Casimir bounds for a Heisenberg magnet on an infinite decorated chain of four sites per cell

Site i has spin sᵢ and spin vector Sᵢ (ħ = 1). H is the sum of h over all shifts of the site numbers by multiples of 4. Enclose the ground-state energy per cell, e₀, for
  (a) h = S₁·S₄ + S₁·S₅ + S₁·S₆ + S₂·S₃ + S₂·S₄ + S₄·S₇ + S₄·S₈, with all spins 1
  (b) h = 2S₁·S₄ + 2S₁·S₅ + 2S₁·S₆ + 2S₂·S₃ + S₂·S₄ + 3S₄·S₇ + S₄·S₈, with spin 3/2 on sites 1 and 4; 1 on sites 2 and 3
  (c) h = S₁·S₄ + S₁·S₅ + S₁·S₆ + S₂·S₃ + S₂·S₄ + S₄·S₇ + S₄·S₈, with spin 1 on sites 1, 2 and 3; 1/2 on site 4

(a) Giving each term its own lowest eigenvalue, e₀ ≥ −14. Larger blocks can do better, and the addition of angular momenta solves some of them. Translates of a term count as the same term.

If the spins of two groups of sites add up to p ≥ q, the scalar product of their spin vectors is at least −q(p + 1). Allowing stars (a site with some of its neighbours), write h as the sum of the left sides in
  (1/2)S₅·(S₁ + S₈ + S₉ + S₁₀) ≥ −(1/2)·1·5 = −5/2
  (1/2)S₆·(S₁ + S₇ + S₈) ≥ −(1/2)·1·4 = −2
  (1/2)S₇·(S₄ + S₆) ≥ −(1/2)·1·3 = −3/2
  (1/2)S₈·(S₄ + S₅ + S₆ + S₁₁ + S₁₂) ≥ −(1/2)·1·6 = −3
The shared terms add up: (1/2)·2 = 1 for S₁·S₅, S₄·S₈; 1/2 + 1/2 = 1 for S₁·S₄, S₁·S₆, S₂·S₃, S₂·S₄, S₄·S₇. So e₀ ≥ −9. Allowing bipartite blocks (two groups with every bond between them) gains nothing.

For an upper bound, take the state, repeated every eight sites, with
  S₁ᶻ = S₂ᶻ = S₇ᶻ = S₈ᶻ = 1, S₃ᶻ = S₄ᶻ = S₅ᶻ = S₆ᶻ = −1
A bond between separate factors of the state gives ⟨Sᵢᶻ⟩⟨Sⱼᶻ⟩. Two cells give e₀ ≤ [−1 − 1 − 1 − 1 − 1 − 1 − 1 − 1 − 1 − 1 − 1 − 1 − 1 − 1]/2 = −7.

Hence −9 ≤ e₀ ≤ −7, a gap of 29% of the trial energy's depth below the spectrum's mean (at 0).

(b) Term by term, e₀ ≥ −151/4.

Allowing stars, write h as the sum of the left sides in
  S₇·S₄ ≥ −1·(5/2) = −5/2
  (1/2)S₁·(S₄ + S₆) ≥ −(1/2)·(3/2)·(7/2) = −21/8
  S₅·(S₁ + S₈ + S₉ + S₁₀) ≥ −(3/2)·(13/2) = −39/4
  (1/2)S₆·(S₁ + S₇ + S₈) ≥ −5/2
  (3/2)S₇·(S₄ + S₆) ≥ −(3/2)·1·(7/2) = −21/4
  (1/2)S₈·(S₄ + S₅ + S₆ + S₁₁ + S₁₂) ≥ −(1/2)·(3/2)·(15/2) = −45/8
Here 1 + 3/2 + 1/2 = 3 for S₄·S₇; 1/2 + 1 + 1/2 = 2 for S₁·S₄, S₁·S₆; 1·2 = 2 for S₁·S₅; 1/2 + 3/2 = 2 for S₂·S₃; 1/2 + 1/2 = 1 for S₂·S₄; (1/2)·2 = 1 for S₄·S₈. So e₀ ≥ −113/4 = −28.25. Allowing bipartite blocks gains nothing.

For an upper bound, take the state, repeated every eight sites, with
  S₄ + S₆ (spin 5/2) and S₇ coupled to spin 3/2 up, with scalar product −7/2 and ⟨S₄ᶻ⟩ = 63/50, ⟨S₆ᶻ⟩ = 21/25, ⟨S₇ᶻ⟩ = −3/5
  S₁ᶻ = S₈ᶻ = −3/2, S₂ᶻ = −1, S₃ᶻ = 1, S₅ᶻ = 3/2
In a group of sites at its largest spin p, Sᵢ acts as sᵢ/p times the group's spin, and an inner bond gives sᵢsⱼ. The moments follow from a rule: if spins p and q are coupled to total spin S with Sᶻ = S, the first has the mean z component [S(S+1) + p(p+1) − q(q+1)]/(2S + 2). Two cells give e₀ ≤ [2·(−3/2)·(63/50) + 2·(−3/2)·(3/2) + 2·(−3/2)·(21/25) + 2·(−1) + (−1)·(63/50) + 3·(−21/10) + (63/50)·(−3/2) + 2·(3/2)·(−3/2) + 2·(3/2)·(−3/2) + 2·(3/2)·(−1) + 2·(−7/5) + (21/25)·(−3/2) + 3·(−3/2) + (−3/2)·(63/50)]/2 = −22.35.

Hence −28.25 ≤ e₀ ≤ −22.35, a gap of 26% of the trial energy's depth below the spectrum's mean (at 0).

(c) Term by term, e₀ ≥ −39/4.

Allowing stars, write h as the sum of the left sides in
  (1/2)S₅·(S₁ + S₈ + S₉ + S₁₀) ≥ −(1/2)·1·(9/2) = −9/4
  (1/2)S₆·(S₁ + S₇ + S₈) ≥ −(1/2)·1·(7/2) = −7/4
  (1/2)S₇·(S₄ + S₆) ≥ −(1/2)·1·(5/2) = −5/4
  (1/2)S₈·(S₄ + S₅ + S₆ + S₁₁ + S₁₂) ≥ −(1/2)·(1/2)·5 = −5/4
Here (1/2)·2 = 1 for S₁·S₅, S₄·S₈; 1/2 + 1/2 = 1 for S₁·S₄, S₁·S₆, S₂·S₃, S₂·S₄, S₄·S₇. So e₀ ≥ −13/2 = −6.5. Allowing bipartite blocks gains nothing.

For an upper bound, take the state, repeated every eight sites, with
  S₁₀ and S₅ + S₁₁ + S₁₂ (spin 5/2) coupled to spin 3/2 down, with scalar product −7/2 and ⟨S₅ᶻ⟩ = ⟨S₁₁ᶻ⟩ = −21/25, ⟨S₁₀ᶻ⟩ = 3/5, ⟨S₁₂ᶻ⟩ = −21/50
  S₆ and S₁ + S₇ + S₈ (spin 5/2) coupled to spin 3/2 up, with scalar product −7/2 and ⟨S₁ᶻ⟩ = ⟨S₇ᶻ⟩ = 21/25, ⟨S₆ᶻ⟩ = −3/5, ⟨S₈ᶻ⟩ = 21/50
Two cells give e₀ ≤ [(21/25)·(−21/50) + (21/25)·(−21/25) − 7/5 − 7/5 − 7/10 + (−21/50)·(21/25) + (−21/50)·(21/50) + (−21/25)·(21/50) + (−21/25)·(21/25) − 7/5 − 7/5 − 7/10 + (21/50)·(−21/25) + (21/50)·(−21/50)]/2 = −5.0876.

Hence −6.5 ≤ e₀ ≤ −5.0876, a gap of 28% of the trial energy's depth below the spectrum's mean (at 0).